Building a superpotential for an algebraic well, one function at a time

In the continuum in three dimensions, H = −∇² + V(r) (ħ = 1, mass ½), with V(r) = −200/(1 + r⁴). Bound the lowest level E with ℓ = 0 and with ℓ = 1 by factorizing H. Errors are relative to the binding energy.

Bounds are rounded outwards (lower ones down, upper ones up). Errors come from the printed numbers, unless stated otherwise.

For ℓ = 0 and any φ(r), let A = d/dr − 1/r + φ. On reduced radial functions H = A†A + L, where L = V + φ′ + 2φ/r − φ², so E ≥ inf L (Barta), as A†A ≥ 0. If the solution of Au = 0 has a finite norm and energy, it gives the upper bound ⟨L⟩. Maximizing inf L is a convex problem. Of 27 candidate terms, each step adds the one that does best and can be rounded and proved in interval arithmetic, with near ties going to the shorter formula. A few of the others, picked by rank, are compared with it, using unrounded and uncertified optima. The tables give each step's bounds, L at a few radii, and the time to round and prove the lower bound. Errors are measured from the middle of the node count's interval.

1. Alone, r/√(1 + r²) leaves an error of 2.2%. Using r/(1 + r²) instead would make it 1.3 times as large, and using r e^(−r²) instead would make it 1.4 times as large. With φ = 9r/√(1 + r²), L = 27/√(1 + r²) − 81r²/(1 + r²) − 9r²/(1 + r²)^(3/2) − 200/(1 + r⁴) ≥ −182.6, tightest at r ≈ 0.44. Here u = r exp(−9√(1 + r²)).
2. Adding r e^(−4r²) removes 76% of the error. That gain would be 90% as large with r/√(0.25 + r²), under 1% with 1/√r and under 1% with a constant. With φ = 12r/√(1 + r²) − 5.2r e^(−4r²), L = 36/√(1 + r²) − 144r²/(1 + r²) − 12r²/(1 + r²)^(3/2) − 200/(1 + r⁴) − 15.6e^(−4r²) + 41.6r²e^(−4r²) + 124.8r²e^(−4r²)/√(1 + r²) − 27.04r²e^(−8r²) ≥ −179.6, tightest at r ≈ 0 and 0.50. Here u = r exp(−12√(1 + r²) − 0.65e^(−4r²)).
3. Adding r/(0.25 + r²) removes 56% of the error. That gain would be 87% as large with r/√(0.04 + r²), 60% with e^(−r) and 39% with 1/r. With φ = 9r/√(1 + r²) − 13r e^(−4r²) + 2.82r/(0.25 + r²), φ′ = 9/(1 + r²)^(3/2) + 13(8r² − 1)e^(−4r²) − 11.28(1 + 2r)(2r − 1)/(1 + 4r²)² and L ≥ −179.08, tightest at r ≈ 0.24 and 0.53.
4. Adding r/√(0.25 + r²) removes 39% of the error. That gain would be 98% as large with r e^(−r²). With φ = 40r/√(1 + r²) − 6r e^(−4r²) + 6.93r/(0.25 + r²) − 27.17r/√(0.25 + r²), φ′ = 40/(1 + r²)^(3/2) + (48r² − 6)e^(−4r²) − 27.72(1 + 2r)(2r − 1)/(1 + 4r²)² − 54.34/(1 + 4r²)^(3/2) and L ≥ −178.92, tightest at r ≈ 0.27 and 0.53.
5. Adding r e^(−25r²) removes 40% of the error. That gain would be 78% as large with r/(1 + r²). With φ = 49r/√(1 + r²) − 7.5r e^(−4r²) + 9.93r/(0.25 + r²) − 36.675r/√(0.25 + r²) − 0.8r e^(−25r²), φ′ = 49/(1 + r²)^(3/2) + (60r² − 7.5)e^(−4r²) − 39.72(1 + 2r)(2r − 1)/(1 + 4r²)² − 73.35/(1 + 4r²)^(3/2) + (40r² − 0.8)e^(−25r²) and L ≥ −178.82, tightest at r ≈ 0.30 and 0.57.

A validated node count gives −178.67015 < E < −178.67014.
step | lower | error | upper | error | L(0.07) | L(0.22) | L(0.37) | L(0.54) | L(0.8) | time
1 | −182.6 | 2.2% | −177.91 | 0.43% | −173.5 | −177.3 | −181.8 | −180.6 | −155.2 | 30 ms
2 | −179.6 | 0.52% | −178.599 | 0.040% | −179.47 | −178.79 | −178.95 | −179.42 | −168.1 | 60 ms
3 | −179.08 | 0.23% | −178.626 | 0.025% | −178.34 | −179.01 | −178.86 | −179.07 | −170.53 | 0.1 s
4 | −178.92 | 0.14% | −178.658 | 0.0068% | −178.07 | −178.87 | −178.81 | −178.90 | −173.85 | 0.2 s
5 | −178.82 | 0.084% | −178.6657 | 0.0025% | −178.72 | −178.73 | −178.76 | −178.78 | −175.59 | 0.4 s

Refitting without one term multiplies the final unrounded error by 2.4 (r/√(1 + r²)), 7.1 (r e^(−4r²)), 3.4 (r/(0.25 + r²)), 2.2 (r/√(0.25 + r²)) and 1.7 (r e^(−25r²)). At step 4 the dual optimum (uncertified), the lowest-energy distribution that these terms can't rule out, puts probabilities 0.5767, 0.4222 and 0.0011 at r ≈ 0.259, 0.547 and 5.08. Its ⟨r⟩ ≈ 0.386 and ⟨V⟩ ≈ −192 compare with the true 0.378 and −192.

For ℓ = 1, L = V + φ′ + 4φ/r − φ².

1. Alone, r/(4 + r²) leaves an error of 2.4%. Using r e^(−0.25r²) instead would make it about the same, and using r e^(−0.5r) instead would make it 1.3 times as large. With φ = 40r/(4 + r²), L = 200/(4 + r²) − 200/(1 + r⁴) − 1680r²/(4 + r²)² ≥ −164.5, tightest at r ≈ 0.51. Here u = r² (4 + r²)⁻²⁰.
2. Adding r e^(−4r²) removes 70% of the error. That gain would be 99% as large with r/√(0.25 + r²). With φ = 47r/(4 + r²) − 4.1r e^(−4r²), L = 235/(4 + r²) − 200/(1 + r⁴) − 2303r²/(4 + r²)² − 20.5e^(−4r²) + 32.8r²e^(−4r²) + 385.4r²e^(−4r²)/(4 + r²) − 16.81r²e^(−8r²) ≥ −161.8, tightest at r ≈ 0 and 0.56. Here u = r² (4 + r²)^(−47/2) exp(−0.5125e^(−4r²)).
3. Adding r e^(−5r) removes 62% of the error. That gain would be 92% as large with r/(0.04 + r²). With φ = 49.5r/(4 + r²) − 7.4r e^(−4r²) + 8.1r e^(−5r), L = 247.5/(4 + r²) − 200/(1 + r⁴) − 2549.25r²/(4 + r²)² + 40.5e^(−5r) − 40.5r e^(−5r) − 801.9r²e^(−5r)/(4 + r²) − 65.61r²e^(−10r) − 37e^(−4r²) + 59.2r²e^(−4r²) + 732.6r²e^(−4r²)/(4 + r²) + 119.88r²e^(−r(5 + 4r)) − 54.76r²e^(−8r²) ≥ −161.1, tightest at r ≈ 0.32 and 0.61.

A validated node count gives −160.6692 < E < −160.6691.
step | lower | error | upper | error | L(0.1) | L(0.33) | L(0.47) | L(0.64) | L(0.9) | time
1 | −164.5 | 2.4% | −160.19 | 0.30% | −151.1 | −159.8 | −164.1 | −161.3 | −138.0 | 20 ms
2 | −161.8 | 0.70% | −160.613 | 0.035% | −161.4 | −160.4 | −161.4 | −161.2 | −149.8 | 70 ms
3 | −161.1 | 0.27% | −160.655 | 0.0088% | −152.22 | −161.08 | −160.82 | −161.04 | −154.79 | 0.1 s

At step 3 the dual optimum (uncertified), the lowest-energy distribution that these terms can't rule out, puts probabilities 0.415 and 0.585 at r ≈ 0.312 and 0.603. Its ⟨r⟩ ≈ 0.482 and ⟨V⟩ ≈ −186 compare with the true 0.481 and −185.

These factorizations alone put the excitation energy between 17.56 and 18.17.